Relaxation of a shock in a biased exclusion process with up to 2 particles a site

A particle hops from a site with a to a neighbour with b at rate u(a)v(b) times 25/26 to the right and 1/26 to the left, where u(1…2) = 2, 1 and v(0…1) = 2, 3. Detailed balance makes minus the generator similar to a symmetric H = Σhᵢ on the infinite chain. Bound Δ, the infimum of its positive spectrum over finite changes to the empty chain, the full chain and the kink that is empty on the left and full on the right.

All bounds are rounded outwards (lower ones down, upper ones up). The percentage width comes from the printed bounds, as does the percentage after “at least”, which is rounded down.

By occupations, minus the generator has these nonzero blocks on one bond:
01 10: [[2,−2], [−50,50]]/13, eigenvalues 0, 4
02 11 20: [[1,−1,0], [−75,78,−3], [0,−25,25]]/13, characteristic polynomial x(169x² − 1352x + 1903), eigenvalues 0, (52 − 3√89)/13, (52 + 3√89)/13
12 21: [[3,−3], [−75,75]]/26, eigenvalues 0, 3
The largest eigenvalue of any block is at most 31/5. The slowest blocks on two bonds are
001 010 100: [[2,−2,0], [−50,52,−2], [0,−50,50]]/13, eigenvalues 0, 42/13, 62/13
002 011 020 101 110 200: [[1,−1,0,0,0,0], [−75,80,−3,−2,0,0], [0,−25,26,0,−1,0], [0,−50,0,52,−2,0], [0,0,−75,−50,128,−3], [0,0,0,0,−25,25]]/13, eigenvalues 0, 1.79, 1.91, 3.72, 6.53, …
012 021 102 111 120 201 210: [[7,−3,−4,0,0,0,0], [−75,77,0,−2,0,0,0], [−100,0,102,−2,0,0,0], [0,−150,−150,312,−6,−6,0], [0,0,0,−50,53,0,−3], [0,0,0,−50,0,54,−4], [0,0,0,0,−75,−100,175]]/26, eigenvalues 0, 1.78, 2.05, 3.02, 4.03, …
022 112 121 202 211 220: [[2,−2,0,0,0,0], [−150,159,−3,−6,0,0], [0,−75,78,0,−3,0], [0,−50,0,52,−2,0], [0,0,−75,−150,231,−6], [0,0,0,0,−50,50]]/26, eigenvalues 0, 1.77, 1.91, 2.88, 6.37, …
122 212 221: [[3,−3,0], [−75,78,−3], [0,−75,75]]/26, eigenvalues 0, 63/26, 93/26

Upper bounds. A lone particle or hole has the band w(1 − (5/13)cos k), with w = 4 or 3, so Δ ≤ 24/13. A kink's sector has exactly one zero mode, so by min–max the second level of any truncation is at least Δ. The configurations …0022…, …001122…, …0010122…, …002022…, …0012122… give [[2,−2,0,0,0], [−150,163,−4,−6,−3], [0,−100,111,0,0], [0,−50,0,54,0], [0,−75,0,0,85]]/26, whose lowest level is about 0.000598 and whose second is at most 1.97. A droplet, a few particles in the empty chain or holes in the full one, has no zero mode, so its first level counts. It is taken up to translation, at k = 0. Keeping more and more configurations:
sector of | configurations kept | Δ ≤ | seconds, including any abandoned larger truncations
…0022… | 5, 19, 147 | 1.97, 1.785, 1.7340 | 0.7
…00122… | 6, 22, 164 | 2.55, 1.814, 1.751 | 0.7
…00200… | 3, 5, 9, 15, 31 | 1.774, 1.774, 1.774, 1.774, 1.774 | 0.03
…002100… | 8, 19, 53, 134, 526 | 1.92, 1.91, 1.91, 1.91, 1.91 | 1
…22022… | 3, 5, 9, 15, 31 | 1.745, 1.744, 1.744, 1.744, 1.744 | 0.06
…220122… | 8, 19, 53, 134, 526 | 1.89, 1.89, 1.89, 1.89, 1.89 | 1

Lower bounds. Let εₘ be the least nonzero level of m consecutive terms with open ends. Terms more than 1 apart commute, so their products are ≥ 0, and ‖h‖ ≤ 31/5. Squaring the block and adding its translates, as Knabe did, then gives Δ ≥ (mεₘ − 31/5)/(m − 1). Gosset and Mozgunov's weights j(m + 1 − j) on the terms give (28/27)(ε₆ − 93/140) at m = 6. More flexibly, a semidefinite program makes Σᵢⱼhᵢhⱼ/(m − |i − j|) − γΣhᵢ/m + Y⊗1 − 1⊗Y ≥ 0 on the block, where Y acts on the excited states of m − 1 terms, within each class of strings that they connect. Over all translates Y cancels and only distant products are missing, so H² ≥ γH and Δ ≥ γ.
m | largest matrix | εₘ ≥ | particles in it | Knabe | Gosset–Mozgunov | unknowns in Y | γ | seconds
2 | 7 | 1.770 | 4 | none | none | 5 | 1.63 | 0.04
3 | 19 | 1.751 | 4 | none | none | 57 | 1.7268 | 0.08
4 | 51 | 1.739 | 6 | 0.252 | 0.594 | 513 | 1.7301 | 0.3
5 | 141 | 1.735 | 8 | 0.618 | 0.928 | 4355 | 1.7306 | 20
6 | 393 | 1.733 | 8 | 0.8396 | 1.10 | – | not run | 0.3

What mattered at m = 4. Each version of that inequality is limited by a worst block state (uncertified), whose products at distance 0, 1, … add up to about the best γ, in units of its energy. With Y = 0 it has 13, 51, 29, 7% of its energy on successive terms, whereas Y forces equal shares.
version | % of its energy in the leading parts of h, by particles n on the bond | products by distance | γ
Y = 0 | n = 2: 88, n = 3: 10, n = 1: 2 | 2.051, −0.398, 0.001, ≈0 | 1.652
no products beyond distance 1 | n = 2: 96, n = 1: 2, n = 3: 2 | 1.948, −0.254 | 1.694
full | n = 2: 90, n = 3: 8, n = 1: 2 | 2.013, −0.283, 0.001, 0.0001 | 1.7301

So 1.7306 ≤ Δ ≤ 1.7340, a width of 0.20% of the upper bound. The sector of …0022… therefore has a level at least 6.0% below the lone particle's and hole's bands.